Ising network of six spins with a uniform cavity mode

With Pauli matrices X, Y, Z, and no cut-off on the quanta, whose energy is the unit,
H = h + a†a + gV(a + a†), g = 0.4,
h = X₁ + X₂ + X₃ + X₄ + X₅ + X₆ + 0.25(Z₁Z₂ + Z₁Z₆ + Z₂Z₃ + Z₃Z₄ + Z₃Z₅ + Z₃Z₆ + Z₄Z₅),
V = Z₁ + Z₂ + Z₃ + Z₄ + Z₅ + Z₆.
Enclose the lowest energy E.

Bounds are rounded outwards (lower ones down, upper ones up). Gaps come from the printed numbers.

h has the lowest level −6.106. With |A|² = A†A, dropping |a + gV|² leaves h − 0.16V² ≥ −7.262, where
V² = 6 + 2(Z₁Z₂ + Z₁Z₃ + Z₁Z₄ + Z₁Z₅ + Z₁Z₆ + Z₂Z₃ + Z₂Z₄ + Z₂Z₅ + Z₂Z₆ + Z₃Z₄ + Z₃Z₅ + Z₃Z₆ + Z₄Z₅ + Z₄Z₆ + Z₅Z₆).
The bound ignores the commutators
C = [h, V] = −2i(Y₁ + Y₂ + Y₃ + Y₄ + Y₅ + Y₆),
D = [V, C] = −4(X₁ + X₂ + X₃ + X₄ + X₅ + X₆),
C†C = 24 + 8(Y₁Y₂ + Y₁Y₃ + Y₁Y₄ + Y₁Y₅ + Y₁Y₆ + Y₂Y₃ + Y₂Y₄ + Y₂Y₅ + Y₂Y₆ + Y₃Y₄ + Y₃Y₅ + Y₃Y₆ + Y₄Y₅ + Y₄Y₆ + Y₅Y₆).

Eigenstates have ⟨[H, Va]⟩ = ⟨(C − V)a − gV²⟩ = 0. Adding cg times this and its adjoint turns the square into |a + g(1 − c)V − gcC|², and leaves h − g²[(1 + c²)V² − c(1 − c)D + c²C†C]. Its lowest level, a lower bound on E for any c, is at least −6.896 at c = 0.15, −6.850 at 0.2, −6.843 at 0.25, −6.879 at 0.3 and −7.490 at 0.4 (near the best of eleven values tried, 20 ms in all). For c = 0.25 the operator is
h − 0.17V² + 0.03D − 0.01C†C = −1.26 + 0.88(X₁ + X₂ + X₃ + X₄ + X₅ + X₆) − 0.08(Y₁Y₂ + Y₁Y₃ + Y₁Y₄ + Y₁Y₅ + Y₁Y₆ + Y₂Y₃ + Y₂Y₄ + Y₂Y₅ + Y₂Y₆ + Y₃Y₄ + Y₃Y₅ + Y₃Y₆ + Y₄Y₅ + Y₄Y₆ + Y₅Y₆) − 0.09(Z₁Z₂ + Z₁Z₆ + Z₂Z₃ + Z₃Z₄ + Z₃Z₅ + Z₃Z₆ + Z₄Z₅) − 0.34(Z₁Z₃ + Z₁Z₄ + Z₁Z₅ + Z₂Z₄ + Z₂Z₅ + Z₂Z₆ + Z₄Z₆ + Z₅Z₆).

The adiabatic bound works with the coordinate q = (a + a†)/2 instead. The zero-point energy of an oscillator of frequency κ gives a†a ≥ (1 − κ²)q² − (1 − κ)/2, and what is left can be minimized at each q. The lowest level of h + 0.8qV is concave in q, so it lies above its chords, and its slope is at most 4.8 in size. At q = 0, ±0.4, …, ±2.8 it is at least −6.106, −6.295, −6.846, −7.721, −8.866, −10.22, −11.727, −13.343. With κ = 0.1 the worst piece is −4.286 − 2.8625q + 0.99q² − 0.45, at q ≈ 1.446, so E ≥ −6.806. A finer and wider grid gives −6.783 at κ = 0.1, and a coherent state at q = 1.5 gives E ≤ −6.307.

Ritz gives −6.320 with 1 quantum, −6.406 with 2, −6.496 with 4, −6.5549 with 8 and −6.5605668 with 16. From below, E ≥ x if every 64×64 pivot Fₙ = h + n − x − (n + 1)g²VFₙ₊₁⁻¹V is positive, where a completed square shows Fₙ ≥ n/2 for large n. With that and Ritz at 33 quanta, E is in [−6.5605680, −6.5605679] (0.1 s). Relative to the shift from h's level (≈ 0.455) the gaps are 154% (square), 62% (commutator) and 49% (adiabatic).

uncertified means | h | V² | D | C†C
lowest level at c = 0 | −5.29 | 12.33 | 22.27 | 10.69
at c = 0.25 | −4.83 | 14.99 | 21.04 | 9.41
Ritz state, with ⟨a†a⟩ ≈ 1.2 | −4.85 | 12.54 | 20.49 | 27.09

As g varies, with the lower bounds on the left:
g | square | commutator (c) | adiabatic (κ) | E | coherent state
0.1 | −6.153 | −6.129 (0.2) | −6.126 (0.96) | [−6.120, −6.119] | −6.105
0.2 | −6.307 | −6.206 (0.2) | −6.196 (0.82) | [−6.164, −6.163] | −6.105
0.3 | −6.614 | −6.370 (0.25) | −6.319 (0.6) | [−6.260, −6.259] | −6.105
0.4 | −7.262 | −6.843 (0.25) | −6.783 (0.1) | [−6.561, −6.560] | −6.307
0.6 | −12.233 | −12.142 (0.05) | −12.516 (0) | [−12.036, −12.035] | −12.014
0.8 | −21.808 | −21.768 (0.03) | −22.214 (0) | [−21.719, −21.718] | −21.713